Magnetization steps of spins 3/2 on a closed ladder of 4 rungs with crossed diagonals

All 8 sites have spin s = 3/2. H = Σ J Sᵢ·Sⱼ over 20 bonds:
J = 2 on 1–6, 1–8, 2–5, 2–7, 3–6, 3–8, 4–5, 4–7
J = 1 on 1–2, 1–4, 1–5, 2–3, 2–6, 3–4, 3–7, 4–8, 5–6, 5–8, 6–7, 7–8
Bound the lowest energy E(S) of each total spin. With M the total Sᶻ, which M are provably the ground state's in H − hM?

Bounds on E(S) are rounded outwards (lower ones down, upper ones up). Gaps, steps and percentages come from the printed numbers.

The polarized state has E(12) = 12×2.25 + 8×4.5 = 63. A magnon Σ uᵢS⁻ᵢ lowers this by ε if εuᵢ = Σⱼ J sⱼ(uᵢ − uⱼ). Here Σⱼ J sⱼ is 10.5 on every site, which leads to ε(ε − 9)³(ε − 12)²(ε − 15)(ε − 18) = 0. The largest ε is 18. With each spin split into 2s spins 1/2, magnons are bosons whose hard cores and SᶻSᶻ repulsion (J > 0) only raise the energy, so E(12 − k) ≥ 63 − 18k, and ε is the saturation field. A mode with this ε has u = 1 on {1,3,5,7} and −1 on {2,4,6,8}.

For S = 1, split H − 2.5M into solvable pieces, whose minima add up to a lower bound. S(A) sums the spins on the sites A, and a ⊗ b → c gives the sizes of two spins and of their sum. M′ is a piece's own M:
  0.25 S(1,2,5,6)² − 0.5M′ is least at spin 0: 0.25×0 − 0.5×0 = 0; likewise S(1,4,5,8)², S(2,3,6,7)² and S(3,4,7,8)²
  S(1,3)·S(6,8) − M′ is least at 3 ⊗ 3 → 0: −12 − 1×0 = −12; likewise S(2,4)·S(5,7)
  0.5 S(1,3,5,7)·S(2,4,6,8) − 0.5M′ is least at 6 ⊗ 6 → 0: 0.5×(−42) − 0.5×0 = −21
Bonds in several pieces get their full J: 2×0.5 = 1 on 1–2, 1–5; 1 + 2×0.5 = 2 on 1–6 (and bonds equivalent by symmetry). The pieces' fields total 1 + 3×0.5 = 2.5 on every site. Subtract the squares' s(s+1) terms, 15. The sum is −2×12 − 21 − 15 = −60, so at M = S, E(S) ≥ −60 + 2.5S.

A moment bound minimizes ⟨H⟩ requiring only ⟨O†O⟩ ≥ 0 for spin polynomials O of a given degree (at degree 3, scalars and vectors on connected sites), and that S² acts as S(S+1) in the moments used. From degree 2 it also uses two facts about a sector's lowest state: ⟨[H, Sᵢ·Sⱼ×Sₖ]⟩ = 0, and ⟨[O, [H, O]]⟩ ≥ 0 for O = Σ c Sᵢ·Sⱼ. At S = 1 the sizes are 5 (<0.1 s), 49 (0.1 s) and 329 (0.9 s) moments. Certified bounds on E(S), with the pieces retuned for each S:
S | multiplets | magnons ≥ | pieces ≥ | degree 1 ≥ | degree 2 ≥ | degree 3 ≥ | trial ≤
11 | 7 | 45.00 | 45.00 | 23.99 | 44.87 | 44.99 | 45.00
10 | 28 | 27.00 | 27.50 | 7.49 | 28.25 | 28.44 | 28.45
9 | 84 | 9.00 | 12.50 | −7.51 | 13.13 | 13.35 | 13.36
8 | 202 | −9.00 | −2.00 | −21.01 | −0.48 | −0.25 | −0.24
7 | 406 | −27.00 | −14.00 | −33.01 | −12.59 | −12.36 | −12.35
6 | 700 | −45.00 | −25.50 | −43.51 | −23.19 | −22.97 | −22.96
5 | 1044 | −63.00 | −34.50 | −52.51 | −32.28 | −32.09 | −32.07
4 | 1351 | −81.00 | −43.00 | −60.01 | −39.85 | −39.69 | −39.68
3 | 1505 | −99.00 | −49.00 | −66.01 | −45.92 | −45.79 | −45.78
2 | 1400 | −117.00 | −54.50 | −70.51 | −50.47 | −50.37 | −50.36
1 | 1000 | −135.00 | −57.50 | −73.51 | −53.50 | −53.43 | −53.42
0 | 364 | −153.00 | −60.00 | −75.01 | −55.02 | −54.96 | −54.95

Relative to the spectrum's width, about 63 + 54.95 = 117.95, the worst gaps to the trial energies are 83% for magnons (at S = 0), 4.3% for pieces (at S = 0), 18% for degree 1 (at S = 11), 0.20% for degree 2 (at S = 7) and mere rounding for degree 3.

M = S is lowest wherever its trial energy − hS is below the lower bound − hS′ of every other spin S′. That proves these steps below saturation:
  M = 0 between h = 0 and −53.43 + 54.95 = 1.52
  M = 1 between h = −53.42 + 54.96 = 1.54 and −50.37 + 53.42 = 3.05
  M = 2 between h = −50.36 + 53.43 = 3.07 and −45.79 + 50.36 = 4.57
  M = 3 between h = −45.78 + 50.37 = 4.59 and −39.69 + 45.78 = 6.09
  M = 4 between h = −39.68 + 45.79 = 6.11 and −32.09 + 39.68 = 7.59
  M = 5 between h = −32.07 + 39.69 = 7.62 and −22.97 + 32.07 = 9.1
  M = 6 between h = −22.96 + 32.09 = 9.13 and −12.36 + 22.96 = 10.6
  M = 7 between h = −12.35 + 22.97 = 10.62 and −0.25 + 12.35 = 12.1
  M = 8 between h = −0.24 + 12.36 = 12.12 and 13.35 + 0.24 = 13.59
  M = 9 between h = 13.36 + 0.25 = 13.61 and 28.44 − 13.36 = 15.08
  M = 10 between h = 28.45 − 13.35 = 15.1 and 45 − 28.45 = 16.55
  M = 11 between h = 45 − 28.44 = 16.56 and 63 − 45 = 18
The widest of these, at M = 0, spans 8.4% of the saturation field.